Lower bounds from smaller clusters, for charges (−2, −1, +2, +2) of masses (10, 2, 1, 1)

Four point charges move in continuous three-dimensional space, with H = Σ pᵢ²/2mᵢ + Σᵢ<ⱼ qᵢqⱼ/rᵢⱼ and ħ = 1. Particles 1 to 4 have charges −2, −1, +2, +2 and masses 10, 2, 1, 1. E is the bottom of the spectrum, at zero total momentum, with identical particles symmetric in space. Labels such as 13 name groups of particles. Bound E by splitting H.

Bounds are rounded outwards (lower ones down, upper ones up). Gaps, and percentages of them, come from the printed numbers.

If H is split into pieces, E is at least the sum of their ground energies. An attraction −g/r with kinetic energy νk²/2, where the momentum k is conjugate to the separation, has the ground energy −g²/(2ν). An isolated pair has ν = 1/mᵢ + 1/mⱼ:
attracting pairs | g | ν | energy alone
13, 14 | 4 | 1.1 | −80/11
23, 24 | 2 | 1.5 | −4/3

Drop the repulsions (12, 34) and divide each particle's kinetic energy equally among its attractions. Rounded down, the pairs get ν₁₃ = ν₁₄ = 0.55; ν₂₃ = ν₂₄ = 0.75, so E ≥ −½[2 × 16/0.55 + 2 × 4/0.75] ≥ −34.425. Better, particle 1 gives 0.5 to 13 and 0.5 to 14; 2 gives 0.5 to 23 and 0.5 to 24; 3 gives 0.82 to 13 and 0.18 to 23; 4 gives 0.82 to 14 and 0.18 to 24. Then ν₁₃ = ν₁₄ = 0.87; ν₂₃ = ν₂₄ = 0.43, and E ≥ −½[2 × 16/0.87 + 2 × 4/0.43] ≥ −27.694.

At zero total momentum p₁ can be eliminated, and any combination Σcₙpₙ with cⱼ − cᵢ = 1 (and c₁ = 0) is conjugate to the separation of i and j. A semidefinite program picks
k₁₃ = 0.221p₂ + p₃ + 0.072p₄, ν₁₃ = 0.982
k₁₄ = 0.221p₂ + 0.072p₃ + p₄, ν₁₄ = 0.982
k₂₃ = −0.604p₂ + 0.396p₃ − 0.076p₄, ν₂₃ = 0.689
k₂₄ = −0.604p₂ − 0.076p₃ + 0.396p₄, ν₂₄ = 0.689
To three decimals, Σνk² is 0.599p₂² + 1.099p₃² + 1.099p₄² + 0.199p₂·p₃ + 0.199p₂·p₄ + 0.2p₃·p₄, and twice the kinetic energy is 0.6p₂² + 1.1p₃² + 1.1p₄² + 0.2p₂·p₃ + 0.2p₂·p₄ + 0.2p₃·p₄. Unrounded, the latter minus the former is positive semidefinite. So E ≥ −½[2 × 16/0.982 + 2 × 4/0.689] ≥ −22.099.

A triple can also keep part of a repulsion. Each takes a positive part of the kinetic form, which fixes its three ν (rounded here, with their shares of the isolated values; the rest of each is spent in triples that lack that pair). Its energy is at least inf (hφ)/φ for its Hamiltonian h and any φ > 0 (Barta). Here log φ is a polynomial of 255 terms in compactified distances, and Bernstein expansions verify the infimum. With optimized shares:
134: potential −3.24/r₁₃ − 3.24/r₁₄ + 3.52/r₃₄, with ν₁₃ = 0.8123 (74%), ν₁₄ = 0.8123 (74%), ν₃₄ = 1.3119 (66%). Its pair 13 alone would have −6.462, and the triple is above −6.5326.
234: potential −0.58/r₂₃ − 0.58/r₂₄ + 0.48/r₃₄, with ν₂₃ = 0.3254 (22%), ν₂₄ = 0.3254 (22%), ν₃₄ = 0.0118 (0.59%). Its pair 23 alone would have −0.5169, and the triple is above −0.6857.
123 (and likewise 124): potential −0.76/r₁₃ − 1.42/r₂₃ + 1/r₁₂, with ν₁₃ = 0.2761 (25%), ν₂₃ = 0.6635 (44%), ν₁₂ = 0.1095 (18%). Its pair 23 alone would have −1.520, and the triple is above −1.5312.
So E ≥ −6.5326 − 0.6857 − 2 × 1.5312 ≥ −10.281.

From above, 200 correlated Gaussians give E ≤ −9.253, in ball arithmetic. Relative to that energy:
pieces | E ≥ | gap | seconds
pairs, equal shares | −34.425 | 272% | –
pairs, tuned shares | −27.694 | 199% | –
pairs, mixed momenta | −22.099 | 139% | 0.02
triples | −10.281 | 11% | 67
Thus −10.281 ≤ E ≤ −9.253, from the row for triples. Triples close 92% of the gap that pairs leave.

The rest is uncertified. The triples' own trial energies add up to −10.185, so up to about 9.3% of their gap comes from bounding them, and the rest from the splitting. With the repulsions dropped, the best triples would give about −21.4. In the Gaussian state the repulsion is 2.46 (12) and 5.16 (34), or 59% of the pairs' gap of 12.846. Each triple's mean in that state exceeds its bound. The last column is the loss, relative to |E|, of the best splitting without that triple and its copies.
triple | mean | excess, over all copies | loss without it
134 | −6.2187 | 0.3139 | 56%
234 | −0.4598 | 0.2259 | 5.8%
123 (×2) | −1.2877 | 0.4870 | 35%

The relaxations' optimal ⟨1/r⟩, beside the Gaussian state's:
pairs | coupling | pairs' optimum | triples' optimum | Gaussians
12 | +2 | dropped | 1.1 | 1.23
13, 14 | −4 | 4.07 | 2.5 | 2.61
23, 24 | −2 | 2.90 | 1.6 | 1.30
34 | +4 | dropped | 0.97 | 1.29